Stretching zero-point energy of HGaCl

Consider the 2 bonds of HGaCl, leaving out all other motion: 1 is Ga–Cl (2.192 Å, a = 1.5 Å⁻¹); 2 is Ga–H (1.613 Å, a = 1.62 Å⁻¹). With Δrᵢ a bond's extension and aᵢ its Morse parameter, let xᵢ = aᵢΔrᵢ ∈ ℝ, pᵢ = −i∂/∂xᵢ and yᵢ = 1 − exp(−xᵢ). Wilson's kinetic matrix and B3LYP/def2-TZVPP force constants, rounded and without couplings under 0.4%, give symmetric matrices g and f. In cm⁻¹, H = p·gp + y·fy, with

p·gp = 1.63p₁² + 44.5p₂² − 0.51p₁p₂,
y·fy = 22200y₁² + 15800y₂² − 740y₁y₂.

Bound its lowest eigenvalue E. All claims are about this model, not about experiment.

Bounds, including any figure marked "at least" or "at most", are rounded outwards (lower ones down, upper ones up); within lower bounds, ε and d·η/2 are rounded up, and the bonds' energies down, while the full N is shrunk slightly. The percentages below come from the printed numbers.

Uncoupled, each bond would be a Morse oscillator with energy √(gᵢᵢfᵢᵢ) − gᵢᵢ/4, in all 189.81868 + 827.38558 = 1017.20426. Since |2gᵢⱼpᵢpⱼ| ≤ ε(gᵢᵢpᵢ² + gⱼⱼpⱼ²) for ε = |gᵢⱼ|/√(gᵢᵢgⱼⱼ), and likewise for f, paying for the cross terms leaves the shares (0.97, 0.97) of the gᵢᵢ and (0.98, 0.98) of the fᵢᵢ. So E ≥ 185.07 + 806.74 = 991.81, and with one quantum in bond 1 the next level is at least 1359.58.

Completing a square with any vector field F(x) gives p·gp ≥ div F − F·g⁻¹F. Take F = N(y − η) for a matrix N with diagonal d, so that div F = Σdᵢ(1 − yᵢ), and put η = f⁻¹d/2. What remains is a quadratic form, and

E ≥ tr N − d·η/2 whenever f − Nᵀg⁻¹N ⪰ 0.

For N = diag(180.3, 828.5) that matrix has the pivots 2240, 2.83, and E ≥ 1008.8 − 11.32. The choice N = √(gf) makes the matrix vanish. Its trace is half the sum of the harmonic frequencies 380.1, 1677.3, which before their rounding is at least 1028.728718. It has d = (190.22, 838.51) and η = (0.00473, 0.0266), whose unrounded values give d·η/2 ≤ 11.621094. A rounded version that passes the test exactly is N = [190.21, −4.5; −21.51, 838.49], which gives 1017.079.

From above, take the product of exp(−bᵢ(1 − mᵢ)xᵢ + bᵢyᵢ), with b = (116.7, 18.84) and means ⟨y⟩ = m = (0.00473, 0.0266). Its energy is 502.70017 (kinetic) + 502.83245 (variances) + 11.58302 (m·fm). Ritz's method multiplies it by polynomials in y. Each distance below is to the best opposite bound, 1017.107648 or 1017.107649, relative to the anharmonic correction 11.621094.

method | bound | distance | time
N diagonal | ≥ 997.48 | 169% | 20 ms
N full (4 entries) | ≥ 1017.107624 | 0.00022% | 3 ms
degree 0 (1 function) | ≤ 1017.1157 | 0.069% | 10 ms
degree 2 (6 functions) | ≤ 1017.10781 | 0.0014% | 10 ms
degree 4 (15 functions) | ≤ 1017.107650 | 1.7×10⁻⁵% | 10 ms
degree 6 (28 functions) | ≤ 1017.107649 | 8.6×10⁻⁶% | 10 ms

Temple's inequality, with the variance 4.414×10⁻⁵ at degree 6 and the next level's bound 1359.58, gives E ≥ 1017.107648. That beats the full N. So 1017.107648 ≤ E ≤ 1017.107649 for HGaCl, and the uncoupled value is too high by at least 0.096.

Relative to the diagonal, bonds 1 and 2 are coupled by −0.030 in g and −0.020 in f, and their y's have correlation −0.004 in the Ritz state. Ignoring it costs at most 20 from below (N diagonal) and at most 0.0081 from above (a product).

For other masses, recalculate the full N, and the Ritz value at degree 6 with b and m adapted to the new g. A deuteron on bond 2 makes g₂₂ = 22.57 and 781.24327 ≤ E ≤ 781.24338.

Gaps and ratios use the printed bounds unless stated. Intermediate decimals and uncertified values are each rounded from full precision. The final lower bound is from Temple's inequality. The rounded N that is printed proves less.